A strict-correlation bound on the ground state of six electrons hopping on 12 sites of a honeycomb lattice

A finite lattice model has six spin-polarized electrons, at most one per site. Along two unit vectors at 60°, the sites are A (3,0), B (1,1), C (3,1), D (4,1), E (1,2), F (2,2), G (4,2), H (0,3), J (2,3), K (3,3), L (1,4), M (1,5):

     A
  B   C D
   E F   G
  H   J K
     L
      M

The Coulomb pair energy 120/r is rounded to w = 120, 69, 60, 45, 40, 35, 33, 30, 28 at squared distances r² = 1, 3, 4, 7, 9, 12, 13, 16, 19. A trap 36r² around F gives the rounded site energies v = A 108, B 108, C 36, D 108, E 36, F 0, G 144, H 108, J 36, K 108, L 108, M 252. With n_i counting the particles on site i, the Hamiltonian is Ĥ = T + Σ v_i n_i + W, where W is the total repulsion and T hops with amplitude −t = −50 along the bonds AC, BE, CD, CF, DG, EF, EH, FJ, GK, JK, JL, LM. E₀ is its lowest eigenvalue.

Bounds are rounded outwards (lower ones down, upper ones up). Gaps come from the printed numbers.

The pair energies are
   B   C   D   E   F   G   H   J   K   L   M
A 69 120  69  60  69  45  40  45  40  35  28
B     60  40 120  69  33  69  45  35  40  30
C        120  69 120  69  45  69  60  45  35
D             45  69 120  35  60  69  40  33
E                120  40 120  69  45  60  40
F                     60  69 120  69  69  45
G                         33  69 120  45  40
H                             60  40  69  45
J                                120 120  69
K                                     69  60
L                                        120

Upper bounds. Without hopping, the best configuration (list of occupied sites) is ABFGHL, with repulsion 814 and site energy 576, so E₀ ≤ 1390. A trial vector from diagonalizing 924 states gives E₀ ≤ 1100.40, with ⟨n⟩ = A 0.36, B 0.85, C 0.50, D 0.42, E 0.39, F 0.54, G 0.47, H 0.77, J 0.44, K 0.37, L 0.70, M 0.20 (rounding makes them total 6.01). Gaps are relative to the 289.60 that hopping gains.

Lower bounds. For any potential u, Ĥ = (T + Σ (v_i + u_i) n_i) + (W − Σ u_i n_i). The first part describes free fermions, and is at least the sum of its lowest filled levels, which are rounded down here. The second is classical, and is at least its minimum over the 924 configurations.
1. Take u = 0. The filled levels sum to −82.50 − 9.64 − 7.96 + 45.80 + 75.44 + 103.59 = 124.73. The classical minimum is 702, at ABDHKM. So E₀ ≥ 826.73 (gap 94%).
2. Take u = −v, which leaves bare hopping. The filled levels sum to −117.17 − 80.91 − 76.55 − 53.99 − 30.91 + 0.00 = −359.53. The classical minimum is 814 + 576 = 1390, at ABFGHL. So E₀ ≥ 1030.47 (gap 24%).
3. Take the mean field of the trial occupations, Σ_{j≠i} w_ij ⟨n_j⟩, rounded and shifted: u = (34, 0, 103, 53, 159, 145, 26, 17, 136, 67, 32, 6). The filled levels sum to 37.41 + 71.30 + 80.82 + 105.49 + 117.19 + 132.81 = 545.02. The classical minimum is 861 − 464 = 397, at ADEFKM (tied with ADEJKM). So E₀ ≥ 942.02 (gap 55%).
4. Maximize over u, which is Kohn–Sham theory with the strictly correlated functional, and round: u = (100, 103, 186, 109, 183, 210, 76, 103, 186, 109, 100, 0). The filled levels sum to 99.35 + 135.50 + 141.75 + 163.40 + 192.10 + 211.00 = 943.10. The classical minimum is 871 − 754 = 117, at ABCGHJ (tied with 9 others). So E₀ ≥ 1060.10 (gap 14%).

Before u is rounded, mixtures of the free ground states and of the classical minima share one density, A 0.54, B 0.53, C 0.47, D 0.51, E 0.47, F 0.57, G 0.48, H 0.53, J 0.46, K 0.52, L 0.66, M 0.27 (uncertified; rounding makes them total 6.01). The gap of 40.30 has two sources: the trial vector lies 6.44 above step 4's sum of levels and 33.86 above its classical minimum. Eight of the vector's likeliest configurations are
configuration | repulsion W | Σu | W − Σu above its minimum | probability
BCFGHL | 895 | 778 | 0 | 0.045
ABFGHL | 814 | 692 | 5 | 0.038
BCGHJL | 871 | 754 | 0 | 0.037
BCFHKL | 928 | 811 | 0 | 0.033
BDFHKL | 851 | 734 | 0 | 0.032
ABDFHL | 851 | 725 | 9 | 0.021
BCDHJL | 917 | 787 | 13 | 0.021
BCDHKL | 836 | 710 | 9 | 0.019

Changing the hopping, with u optimized anew and each gap relative to that hopping's gain:
t | E₀ ≥, with u = 0 | E₀ ≥, best u | E₀ ≤ | gap
2 | 1025.4 | 1383.58 | 1386.31 | 74%
8 | 1017.9 | 1348.86 | 1363.56 | 56%
20 | 981.8 | 1269.60 | 1297.73 | 30%
50 | 826.7 | 1060.10 | 1100.40 | 14%
80 | 636.3 | 846.52 | 891.23 | 9.0%
200 | −193.7 | −14.02 | 36.08 | 3.7%